A one-dimensional complex A₃B with contact forces

The real line holds three bosons A of mass 2 and charge −1 and one particle B of mass 5 and charge 6. H = Σpᵢ²/2mᵢ + Σgᵢⱼδ(xᵢ − xⱼ) over six pairs (ħ = 1), with the charges' products g(AA) = 1 and g(AB) = −6. Is A₃B stable, and where is the bottom E of its spectrum?

Decimal bounds, including those on the margin of stability, are rounded outwards (lower ones down, upper ones up). Percentages come from the printed bounds.

A pair of reduced mass μ has the cusp exp(−κ|x|), with κ = −μg: κ(AA) = −1 × 1 = −1 and κ(AB) = 6 × 10/7 = 60/7. So AB is bound at −½ × 60/7 × 6 = −180/7.

Hall–Post: the internal kinetic energy is the sum of the pairs' relative ones with weights (mᵢ + mⱼ)/11, and each weight divides that pair's energy. Dropping the AA repulsion leaves E ≥ −3 × (180/7)/(7/11) = −5940/49 ≥ −121.2245.

Barta: E is at least the least Hψ/ψ of any positive ψ. The product ψ of the six cusps cancels every δ, and decays in each gap at the rate a = Σκ of the pairs spanning it. With vᵢ = −∂ᵢ ln ψ/mᵢ, the two orderings up to reflection have
ordering | a | v | Hψ/ψ = −Σ½mv² | probability
AAAB | 46/7, 106/7, 180/7 | −23/7, −30/7, −37/7, 36/7 | −529/49 − 900/49 − 1369/49 − 3240/49 = −6038/49 | 23/113
AABA | 46/7, 106/7, 46/7 | −23/7, −30/7, 12/7, 23/7 | −529/49 − 900/49 − 360/49 − 529/49 = −2318/49 | 90/113
The least value, in AAAB, proves E ≥ −6038/49 ≥ −123.2245. The probabilities go as 1/Πa, and averaging gives E ≤ −49642/791 ≤ −62.7585.

The v need not be a gradient. Squaring ∂ᵢ + mᵢvᵢ proves E ≥ −max Σ½mv² whenever the separation speeds of two neighbours, before and after their exchange, add up to at least −2g: −2 for AA and 12 for AB. The optimum rounds to this, with v reversed and negated in mirror images.
ordering | v | Σ½mv²
AAAB | −2.17, −3.17, −4.17, 3.81 | 68.43695
AABA | −3.73, −4.73, 1.27, 5.29 | 68.30215
In AABA, for instance, AA has 2 × (−1) = −2, AB has 6 + 6 = 12 with ABAA and BA has 4.02 + 7.98 = 12 with AAAB. Hence E ≥ −68.43695.

For an upper bound, let the rate in a gap depend freely on the two groups that it separates: a = 8 for A–A₂B, 22.9 for B–A₃ and 15.9 for A₂–AB.
ordering | probability | v | Σ½mv² | contacts Σga
AAAB | 0.2589 | −4, −3.95, −3.5, 4.58 | 96.29 | 8 + 15.9 − 137.4 = −113.5
AABA | 0.7411 | −4, −3.95, 1.58, 4 | 53.84 | 8 − 95.4 − 48 = −135.4
The unrounded entries give E ≤ −64.8963, and sums of 3, 8 and 24 such functions, with identical particles told apart and then symmetrized, give −65.6935, −65.9965 and −66.0767 (1.5 s).

Against E ≤ −66.0767, relative gaps are 83% for Hall–Post, 86% for Barta and 3.4% for the unrounded v, whose bound is −68.3504 (60 ms). Dropping the AA repulsion lowers that to −80.113. Uncertified, the optimum's multipliers (and the trial state) give probability 0.642 (0.706) to AABA and 0.358 (0.294) to AAAB, while ⟨δ⟩ is 3.39 (3.86) for AA and 8.16 (7.98) for AB.

The same bound on the fragments gives thresholds of at least −48.5244 for A + A₂B, −180/7 for A₂ + AB and 0 for B + A₃. So A₃B is stable, by at least 17.5523, or about 27% of |E|.